A sum of squares for a Heisenberg magnet on a graph of eight sites and eight bonds

Site i has spin sᵢ and spin vector Sᵢ (ħ = 1). Enclose the lowest eigenvalue E₀ of
  (a) H = 2S₁·S₂ + 2S₂·S₃ + 2S₂·S₄ + 2S₂·S₅ + S₄·S₆ + 4S₅·S₆ + 2S₅·S₇ + 4S₇·S₈, with all spins 1/2
  (b) H = −S₁·S₂ − S₂·S₃ + 2S₂·S₄ + 2S₂·S₅ − S₄·S₆ + S₅·S₆ + 2S₅·S₇ + S₇·S₈, with all spins 1/2

Bounds are rounded outwards (lower ones down, upper ones up). Percentages come from the rounded numbers as printed.

(a) The aim is to write the energy as a constant plus squares A†A, whose means cannot be negative. Write [i j] for 4Sᵢ·Sⱼ. For spins ½, [i j]² = 3 − 2[i j] and [i j][j k] + [j k][i j] = 2[i k]. H is unchanged by the site permutation (1 3). Average the ground state over the group that this generates, and write ≃ between operators that then have equal means. Let K = 4H ≃ 4[1 2] + 2[2 4] + 2[2 5] + [4 6] + 4[5 6] + 2[5 7] + 4[7 8], and take
  A₁ = 6 + [5 7] + 2[7 8]
    A₁² = 51 + 10[5 7] + 16[7 8] + 4[5 8]
  A₂ = 3 + 4[4 5] + 3[4 6] + [5 6]
    A₂² = 87 − 2[4 5] + 8[4 6] + 28[5 6]
  A₃ = 6 + [1 2] + [2 3] + [2 4] + [2 5]
    A₃² = 48 + 10[1 2] + 10[2 3] + 10[2 4] + 10[2 5] + 2[1 3] + 2[1 4] + 2[1 5] + 2[3 4] + 2[3 5] + 2[4 5] ≃ 48 + 20[1 2] + 10[2 4] + 10[2 5] + 2[1 3] + 4[1 4] + 4[1 5] + 2[4 5]
Let W = 8A₁² + 5A₂² + 8A₃², and compare it with the energy term by term:
operator | coefficient in W | in 40K
[1 2] | 8·20 = 160 | 160
[2 4] | 8·10 = 80 | 80
[2 5] | 8·10 = 80 | 80
[4 6] | 5·8 = 40 | 40
[5 6] | 5·28 = 140 | 160
[5 7] | 8·10 = 80 | 80
[7 8] | 8·16 = 128 | 160
[5 8] | 8·4 = 32 | 0
[4 5] | 5·(−2) + 8·2 = 6 | 0
[1 3] | 8·2 = 16 | 0
[1 4] | 8·4 = 32 | 0
[1 5] | 8·4 = 32 | 0
1 | 8·51 + 5·87 + 8·48 = 1227 | 0
So 40K ≃ W − 1227 + 20[5 6] + 32[7 8] − 32[5 8] − 6[4 5] − 16[1 3] − 32[1 4] − 32[1 5]. As ⟨W⟩ ≥ 0 and each bracket is −3 or 1, 4E₀ ≥ (−1227 − 60 − 96 − 32 − 6 − 16 − 32 − 32)/40 = −37.525.

For an upper bound, take the state with
  S₁ + S₃ + S₄ (spin 3/2) and S₂ coupled to spin 1 up, with scalar product −5/4 and ⟨S₁ᶻ⟩ = ⟨S₃ᶻ⟩ = ⟨S₄ᶻ⟩ = 5/12, ⟨S₂ᶻ⟩ = −1/4
  the singlets S₅·S₆ = S₇·S₈ = −3/4
In a group of sites at its largest spin p, Sᵢ acts as sᵢ/p times the group's spin, and an inner bond gives sᵢsⱼ. The moments follow from a rule: if spins p and q are coupled to total spin S with Sᶻ = S, the first has the mean z component [S(S+1) + p(p+1) − q(q+1)]/(2S + 2). A bond between separate factors of the state gives ⟨Sᵢᶻ⟩⟨Sⱼᶻ⟩. This gives ⟨H⟩ = 2·(−5/12) + 2·(−5/12) + 2·(−5/12) + 4·(−3/4) + 4·(−3/4) = −17/2 = −8.5.

Hence −9.3813 ≤ E₀ ≤ −8.5, a gap of 10% of the trial energy's depth below the spectrum's mean (at 0). Numerically (uncertified) E₀ ≈ −8.8720, so the lower bound has 58% of the slack.

(b) Average as before. Let K = 4H ≃ −2[1 2] + 2[2 4] + 2[2 5] − [4 6] + [5 6] + 2[5 7] + [7 8], and take
  A₁ = 9 − [1 2] − [2 3] + 2[2 4] + 2[2 5]
    A₁² = 111 − 20[1 2] − 20[2 3] + 28[2 4] + 28[2 5] + 2[1 3] − 4[1 4] − 4[1 5] − 4[3 4] − 4[3 5] + 8[4 5] ≃ 111 − 40[1 2] + 28[2 4] + 28[2 5] + 2[1 3] − 8[1 4] − 8[1 5] + 8[4 5]
  A₂ = 4 + [5 7] + [7 8]
    A₂² = 22 + 6[5 7] + 6[7 8] + 2[5 8]
  A₃ = 13 + 2[2 5] + [3 5] + 3[5 6] + 3[5 7]
    A₃² = 238 + 44[2 5] + 24[3 5] + 60[5 6] + 60[5 7] + 4[2 3] + 12[2 6] + 12[2 7] + 6[3 6] + 6[3 7] + 18[6 7] ≃ 238 + 44[2 5] + 24[1 5] + 60[5 6] + 60[5 7] + 4[1 2] + 12[2 6] + 12[2 7] + 6[1 6] + 6[1 7] + 18[6 7]
  A₄ = 9 + [1 4] + 2[2 4] − 2[4 6]
    A₄² = 108 + 16[1 4] + 28[2 4] − 44[4 6] + 4[1 2] − 4[1 6] − 8[2 6]
Let W = 8A₁² + 30A₂² + 3A₃² + 4A₄²:
operator | in W | in 180K
[1 2] | 8·(−40) + 3·4 + 4·4 = −292 | −360
[2 4] | 8·28 + 4·28 = 336 | 360
[2 5] | 8·28 + 3·44 = 356 | 360
[4 6] | 4·(−44) = −176 | −180
[5 6] | 3·60 = 180 | 180
[5 7] | 30·6 + 3·60 = 360 | 360
[7 8] | 30·6 = 180 | 180
[1 3] | 8·2 = 16 | 0
[1 4] | 8·(−8) + 4·16 = 0 | 0
[1 5] | 8·(−8) + 3·24 = 8 | 0
[4 5] | 8·8 = 64 | 0
[5 8] | 30·2 = 60 | 0
[2 6] | 3·12 + 4·(−8) = 4 | 0
[2 7] | 3·12 = 36 | 0
[1 6] | 3·6 + 4·(−4) = 2 | 0
[1 7] | 3·6 = 18 | 0
[6 7] | 3·18 = 54 | 0
1 | 8·111 + 30·22 + 3·238 + 4·108 = 2694 | 0
So 180K ≃ W − 2694 − 68[1 2] + 24[2 4] + 4[2 5] − 4[4 6] − 16[1 3] − 8[1 5] − 64[4 5] − 60[5 8] − 4[2 6] − 36[2 7] − 2[1 6] − 18[1 7] − 54[6 7]. Thus 4E₀ ≥ (−2694 − 68 − 72 − 12 − 4 − 16 − 8 − 64 − 60 − 4 − 36 − 2 − 18 − 54)/180 = −778/45 ≥ −17.2889.

For an upper bound, take 3a + 3b + c, where a = (1,3)(2,4)(5,6)(7,8), b = (1,3)(2,4)(5,7)(6,8), c = (1,3)(2,5)(4,7)(6,8) are products of singlets (↑↓ − ↓↑)/√2. Between two of them, Sᵢ·Sⱼ is −3/4 or 3/4 times the overlap if their bonds link i to j in an odd or even number of steps, and otherwise 0. So
  ⟨a|H|a⟩ = (3/4)(−2 − 1 − 1) = −3
  ⟨a|b⟩ = 1/2, ⟨a|H|b⟩ = (3/8)(−2 − 1 − 2 − 1) = −9/4
  ⟨a|c⟩ = 1/4, ⟨a|H|c⟩ = (3/16)(−2 − 2 + 1 − 1 − 2 − 1) = −21/16
  ⟨b|H|b⟩ = (3/4)(−2 − 2) = −3
  ⟨b|c⟩ = 1/2, ⟨b|H|c⟩ = (3/8)(−2 − 2 − 2) = −9/4
  ⟨c|H|c⟩ = (3/4)(−2) = −3/2
and ⟨H⟩ = [9·(−3) + 18·(−9/4) + 6·(−21/16) + 9·(−3) + 6·(−9/4) − 3/2]/[9 + 18·(1/2) + 6·(1/4) + 9 + 6·(1/2) + 1] = −939/260 ≤ −3.6115.

Hence −4.3223 ≤ E₀ ≤ −3.6115, a gap of 20% of the trial energy's depth below the spectrum's mean (at 0). Numerically E₀ ≈ −3.8500, so the lower bound has 66% of the slack.